24 + 12 unequal charges on the sphere S² with the Gaussian core exp(−3r²)

36 classical particles lie on the unit sphere in ℝ³: 24 of kind A with charge q = 1 and 12 of kind B with charge q = 2. A pair at chord distance r has the energy qq′ times exp(−3r²). Enclose the lowest total energy E₀.

Bounds are rounded outwards (lower ones down, upper ones up). Unless stated otherwise, gaps come from the printed bounds, and shares of the gap are rounded so that they add up.

With t = x·y = 1 − r²/2, two unit charges have f(t) = exp(6t − 6). The zonal polynomials of S² are P₁ = t, P₂ = (3t² − 1)/2, P₃ = (5t³ − 3t)/2, P₄ = (35t⁴ − 30t² + 3)/8, … By the addition theorem, Σ_ij z_i z_j P_k(t_ij) ≥ 0 for any weights z.

First take z = q. Then any h = Σ c_k P_k ≤ f with c₁, c₂, … ≥ 0 gives E₀ ≥ [2304c₀ − 72h(1)]/2, as Σq = 48 and Σq² = 72. That is the Delsarte–Yudin problem for M = 32 equal particles. If their low multipoles vanished, a particle's partners would have Σ t^j = M⟨t^j⟩ − 1, with the uniform average ⟨t^j⟩, that is −1, 9.6667, −1, 5.4, −1, 3.5714, … The best h of degree m touches f at the nodes t of their Gauss or Radau rule, with weights w, and proves 36 Σ w f. The table skips some m, and uses the unrounded t and w.
m | t (w) | f(t) | lower bound
1 | −1/31 (31) | 0.002043 | 2.2
2 | −1 (7.72), 0.289 (23.28) | 6.144×10⁻⁶, 0.01403 | 11.7
3 | −0.593 (15.4), 0.522 (15.6) | 7.055×10⁻⁵, 0.05674 | 31.8
4 | −1 (3.41), −0.319 (15.74), 0.627 (11.85) | 6.144×10⁻⁶, 0.0003654, 0.1065 | 45.6
5 | −0.786 (8.46), −0.047 (13.59), 0.702 (8.95) | 2.225×10⁻⁵, 0.001867, 0.1677 | 54.95
9 | −0.941 (2.49), −0.673 (6.05), −0.210 (8.43), 0.329 (8.35), 0.780 (5.68) | 8.769×10⁻⁶, 4.378×10⁻⁵, 0.0007051, 0.01785, 0.2666 | 60.114

A single h touches f at the same t for all pairs, whatever their charges. Instead give pairs of the kinds a and b their own h_ab = c_ab + Σ G_k[a, b] P_k ≤ f. If the matrices G_k are positive semidefinite, each multipole term T_k = ½ Σ_ij q_i q_j G_k[a_i, a_j] P_k(t_ij) is nonnegative, and E is a constant plus Σ_pairs qq′(f − h_ab) + Σ T_k. A certificate of degree 4, checked in interval arithmetic, is
h_AA = 0.0585 + 0.1676 P₁ + 0.1841 P₂ + 0.1422 P₃ + 0.0672 P₄
h_AB = 0.0572 + 0.1564 P₁ + 0.1697 P₂ + 0.1254 P₃ + 0.0549 P₄
h_BB = 0.0552 + 0.146 P₁ + 0.1565 P₂ + 0.1111 P₃ + 0.0454 P₄
The G_k pass an exact positivity test, with determinants 8.6×10⁻⁶, 1.4×10⁻⁵, 7.3×10⁻⁵, 3.7×10⁻⁵. The constant is qq′c_ab for each pair, less ½q² Σ_k G_k[a, a] for each particle:
E₀ ≥ 276 × 0.0585 + 576 × 0.0572 + 264 × 0.0552 − 12 × 0.5611 − 24 × 0.459 = 45.9168.

Semidefinite programs give the best certificates. The middle columns are the dual optimum's nearest shell with at least 0.05 partners, as t (partners), and are uncertified.
degree | A around A | A around B | B around B | lower bound | seconds
1 | −0.013 (23) | −0.032 (24) | −0.051 (11) | 2.2 | 0.07
2 | 0.315 (17.76) | 0.289 (17.45) | 0.262 (8.59) | 11.8 | 0.07
4 | 0.665 (9.99) | 0.624 (7.76) | 0.586 (5.09) | 45.98 | 0.1
7 | 0.823 (6.47) | 0.743 (2.18) | 0.707 (4.36) | 60.051 | 0.2
10 | 0.858 (4.92) | 0.742 (1.22) | 0.713 (4.77) | 60.4030 | 0.4
16 | 0.863 (4.59) | 0.738 (1.43) | 0.715 (4.59) | 60.4168 | 0.6
24 | 0.866 (4.29) | 0.739 (1.4) | 0.715 (4.61) | 60.4174 | 1.1

The best of 800 numerical descents (point group C2) has its nearest pairs in these ranges (up to four in a row).
pairs | t (partners) | energy of all such pairs
A around A | 0.91 to −0.23 (14), −0.34 to −0.63 (4.42), −0.71 to −1 (4.58) | 25.5440
A around B | 0.79 to 0.72 (2.83), 0.52 to −0.02 (9.67), −0.09 to −0.54 (7.17), −0.6 to −0.94 (4.33) | 19.7548
B around B | 0.72 to 0.7 (3.5), 0.2 to 0.17 (1.5), 0.05 to 0.02 (1.33), −0.3 (0.17) | 15.1934
So 60.4174 ≤ E₀ ≤ 60.4922. Relative to the correlation energy (the 32.51 saved over random positions), the gap is 1.2% with a single h of degree 9, and with matrices 179% at degree 1, 150% at 2, 45% at 4, 1.4% at 7, 0.27% at 10, 0.23% at 16 and 0.23% at 24.

From unrounded values, the last gap comes from f − h on AB pairs (18%), f − h on BB pairs (17%), T₆ (17%), T₈ (12%) and other terms, each no larger (36% in all). In the degree-24 certificate, the top eigenvectors of G₁, G₂, …, times the charges, weight a B 1.95, 1.94, 1.92, 1.88, 1.79, 1.62, 1.27, 0.61 times as much as an A, against the charge ratio 2.